Where Temple's bound loses for ¹Σ⁺, ³Σ⁺ and ³Π in BeLiHe⁷⁺ (line with spacings R and 2R, R = 0.8 bohr)

Two electrons move in the continuum around fixed nuclei: He, Be and Li lie on a line in that order, with spacings R and 2R, where R = 0.8. In atomic units Ĥ = h₁ + h₂ + 1/r₁₂, with h = −∇²/2 − 2/r_He − 4/r_Be − 3/r_Li. Energies omit the nuclear repulsion, 8/0.8 + 12/1.6 + 6/2.4 = 20. The point group is C∞v, of whose rotations about the z axis only multiples of 45° are used to sort the states. In each of the sectors ¹Σ⁺ (totally symmetric), ³Σ⁺ and ³Π (transforming like x), the levels are E₀ ≤ E₁ ≤ …, with each multiplet counted once. How is a trial function's residual spread over kinetic energy, and what does weighting it gain?

Bounds are rounded outwards (lower ones and ρ down, upper ones up), and gaps and percentages come from the printed numbers. Gaps, w and w·m are rounded up, and shares of ‖r‖² down.

Certified lower bounds on the levels of h include −12.428 (1σ), −7.949 (2σ), −6.900 (3σ), −5.434 (1π), −5.025 (4σ), −3.974 (2π) and −3.042 (3π). Their sums bound the levels of Ĥ, as the repulsion is positive. Bazley's projection, 1/r₁₂ ≥ (Q r₁₂ Q)⁻¹ with Q spanned by the pairs of 33 orbitals, restores part of it:

sector | some low configurations without repulsion | Bazley's E₀ ≥ | Bazley's E₁ ≥
¹Σ⁺ | (1σ)² −24.856, 1σ 2σ −20.377, 1σ 3σ −19.328 | −22.726 | −19.703
³Σ⁺ | 1σ 2σ −20.377, 1σ 3σ −19.328, 1σ 4σ −17.453 | −19.721 | −18.256
³Π | 1σ 1π −17.862, 1σ 2π −16.402, 1σ 3π −15.470 | −16.866 | −15.747

For a normalized ψ of K symmetrized correlated Gaussians, λ = ⟨Ĥ⟩ is an upper bound and r = (Ĥ − λ)ψ is the residual. If λ < ρ ≤ E₁, then (Ĥ − E₀)(Ĥ − ρ) ≥ 0, which gives Temple's E₀ ≥ λ − ‖r‖²/(ρ − λ). Even with half its kinetic energy, h is certified to stay above −23. So with T the electrons' kinetic energy and any s > 0, Ĥ + c ≥ (T + s)/2 for c = 46 + s/2. Dividing the product by Ĥ + c discounts the residual's short wavelengths, and gives the weighted bound E₀ ≥ λ − μ(ρ + c)/(ρ − λ) for a certified μ ≥ 2⟨r|(T + s)⁻¹|r⟩. Both norms are rounded up far enough to cover the rounding of λ.

Both norms come from m(t) = ⟨r|exp(−tT)|r⟩, in which kinetic energies above about 1/t are damped: ‖r‖² = m(0), and μ must be at least 2∫exp(−st)m(t)dt over t > 0. That integrand is convex, so trapezoids overestimate it, and any μ ≥ Σ w·m will do. The weight w is exp(−st) times the lengths of the intervals beside t, with 2/s for the unbounded one. Each sector's first table has m for several bases, and that sum for the largest, all rounded up. Its second compares some smaller bases' gaps with their error, estimated by the height δ of their λ above the best one.

¹Σ⁺ has ρ = −19.703, s = 10 and c = 51:

t | m, K = 16 | m, K = 64 | m, K = 256 | w | w·m
0 | 26.0 | 5.33 | 1.01 | 2.00×10⁻⁷ | 2.02×10⁻⁷
2×10⁻⁷ | not computed | not computed | 0.0901 | 1.00×10⁻⁶ | 9.01×10⁻⁸
1×10⁻⁶ | not computed | not computed | 0.0250 | 4.80×10⁻⁶ | 1.20×10⁻⁷
5×10⁻⁶ | not computed | 0.667 | 0.00638 | 1.90×10⁻⁵ | 1.22×10⁻⁷
2×10⁻⁵ | not computed | 0.325 | 0.00228 | 9.50×10⁻⁵ | 2.17×10⁻⁷
0.0001 | 3.71 | 0.112 | 0.000721 | 0.000480 | 3.47×10⁻⁷
0.0005 | 1.48 | 0.0295 | 0.000214 | 0.00190 | 4.07×10⁻⁷
0.002 | 0.553 | 0.00948 | 8.03×10⁻⁵ | 0.00932 | 7.49×10⁻⁷
0.01 | 0.118 | 0.00229 | 1.96×10⁻⁵ | 0.0435 | 8.53×10⁻⁷
0.05 | 0.0203 | 0.000296 | 2.40×10⁻⁶ | 0.116 | 2.79×10⁻⁷
0.2 | 0.00223 | 3.56×10⁻⁵ | 2.55×10⁻⁷ | 0.0474 | 1.21×10⁻⁸

The sum is at most 3.40×10⁻⁶. With μ = 3.40×10⁻⁶ and λ = −22.5225768 the gap is 3.40×10⁻⁶·31.297/2.8195768 ≤ 0.0000378, against Temple's 1.01/2.8195768 ≤ 0.359. So E₀ ∈ [−22.5226146, −22.5225768].

K | λ | δ | ‖r‖² | μ | Temple gap/δ | weighted gap/δ
2 | −22.092 | 0.431 | 120 | 0.784 | 117 | 24
4 | −22.364 | 0.159 | 82.5 | 0.302 | 195 | 22
8 | −22.479 | 0.0436 | 42.0 | 0.0829 | 347 | 21
32 | −22.5210 | 0.00158 | 12.8 | 0.00362 | 2875 | 25
64 | −22.52242 | 0.000157 | 5.33 | 0.000403 | 12041 | 28

³Σ⁺ has ρ = −18.256, s = 10 and c = 51:

t | m, K = 16 | m, K = 64 | m, K = 256 | w | w·m
0 | 30.7 | 6.65 | 0.953 | 1.00×10⁻⁶ | 9.53×10⁻⁷
1×10⁻⁶ | not computed | not computed | 0.0454 | 5.00×10⁻⁶ | 2.27×10⁻⁷
5×10⁻⁶ | not computed | not computed | 0.0138 | 1.90×10⁻⁵ | 2.63×10⁻⁷
2×10⁻⁵ | not computed | 0.647 | 0.00495 | 9.50×10⁻⁵ | 4.71×10⁻⁷
0.0001 | 8.43 | 0.234 | 0.00177 | 0.000480 | 8.50×10⁻⁷
0.0005 | 2.27 | 0.0666 | 0.000648 | 0.00190 | 1.24×10⁻⁶
0.002 | 0.776 | 0.0207 | 0.000237 | 0.00932 | 2.21×10⁻⁶
0.01 | 0.203 | 0.00517 | 5.54×10⁻⁵ | 0.0435 | 2.41×10⁻⁶
0.05 | 0.0402 | 0.000752 | 6.58×10⁻⁶ | 0.116 | 7.64×10⁻⁷
0.2 | 0.00609 | 7.77×10⁻⁵ | 5.21×10⁻⁷ | 0.0474 | 2.47×10⁻⁸

The sum is at most 9.42×10⁻⁶. With μ = 9.42×10⁻⁶ and λ = −19.704871 the gap is 9.42×10⁻⁶·32.744/1.448871 ≤ 0.000213, against Temple's 0.953/1.448871 ≤ 0.658. So E₀ ∈ [−19.705084, −19.704871].

K | λ | δ | ‖r‖² | μ | Temple gap/δ | weighted gap/δ
2 | −18.753 | 0.952 | 95.6 | 1.33 | 202 | 92
4 | −19.426 | 0.279 | 74.2 | 0.446 | 227 | 45
8 | −19.613 | 0.0919 | 46.4 | 0.129 | 372 | 34
16 | −19.683 | 0.0219 | 30.7 | 0.0325 | 982 | 34

³Π has ρ = −15.747, s = 10 and c = 51 (its Gaussians also reach ³Φ, which Bazley's bound puts above −14.528):

t | m, K = 16 | m, K = 64 | m, K = 256 | w | w·m
0 | 23.7 | 4.10 | 1.15 | 5.00×10⁻⁶ | 5.75×10⁻⁶
5×10⁻⁶ | not computed | not computed | 0.0454 | 2.00×10⁻⁵ | 9.08×10⁻⁷
2×10⁻⁵ | not computed | 0.392 | 0.0217 | 9.50×10⁻⁵ | 2.07×10⁻⁶
0.0001 | 6.21 | 0.152 | 0.00944 | 0.000480 | 4.54×10⁻⁶
0.0005 | 1.55 | 0.0522 | 0.00324 | 0.00190 | 6.16×10⁻⁶
0.002 | 0.537 | 0.0198 | 0.00124 | 0.00932 | 1.16×10⁻⁵
0.01 | 0.171 | 0.00583 | 0.000352 | 0.0435 | 1.54×10⁻⁵
0.05 | 0.0378 | 0.00117 | 5.39×10⁻⁵ | 0.116 | 6.26×10⁻⁶
0.2 | 0.00514 | 0.000148 | 5.78×10⁻⁶ | 0.0474 | 2.74×10⁻⁷

The sum is at most 5.30×10⁻⁵. With μ = 5.30×10⁻⁵ and λ = −16.83731 the gap is 5.30×10⁻⁵·35.253/1.09031 ≤ 0.00172, against Temple's 1.15/1.09031 ≤ 1.06. So E₀ ∈ [−16.83903, −16.83731].

K | λ | δ | ‖r‖² | μ | Temple gap/δ | weighted gap/δ
2 | −16.434 | 0.403 | 70.8 | 0.574 | 256 | 73
4 | −16.678 | 0.159 | 50.5 | 0.210 | 341 | 50
8 | −16.786 | 0.0513 | 31.5 | 0.0738 | 591 | 49
16 | −16.824 | 0.0133 | 23.7 | 0.0254 | 1655 | 63

At most 2.72 m(t) of ‖r‖² can lie at kinetic energies T < 1/t, so the rest lies higher. That share is shown for the largest basis, using a lower bound on its ‖r‖². The table also gives the factors by which the error and the two norms fall as K grows, and the enclosure's width relative to the ionization energy (the ion's ground energy, from a separate trial function, less this level's upper bound: −12.423 + 22.522 = 10.099 for ¹Σ⁺, −12.423 + 19.704 = 7.281 for ³Σ⁺, −12.423 + 16.837 = 4.414 for ³Π).

sector | share of ‖r‖² | K | δ falls by | μ by | ‖r‖² by | width | seconds for the largest basis
¹Σ⁺ | 1 − 2.72·0.0901/1.00 ≥ 75% at T > 5000000 | 8 → 64 | 278 | 206 | 7.9 | 0.00037% | 51
³Σ⁺ | 1 − 2.72·0.0454/0.952 ≥ 87% at T > 1000000 | 4 → 16 | 13 | 14 | 2.4 | 0.0029% | 43
³Π | 1 − 2.72·0.0454/1.14 ≥ 89% at T > 200000 | 4 → 16 | 12 | 8.3 | 2.1 | 0.039% | 71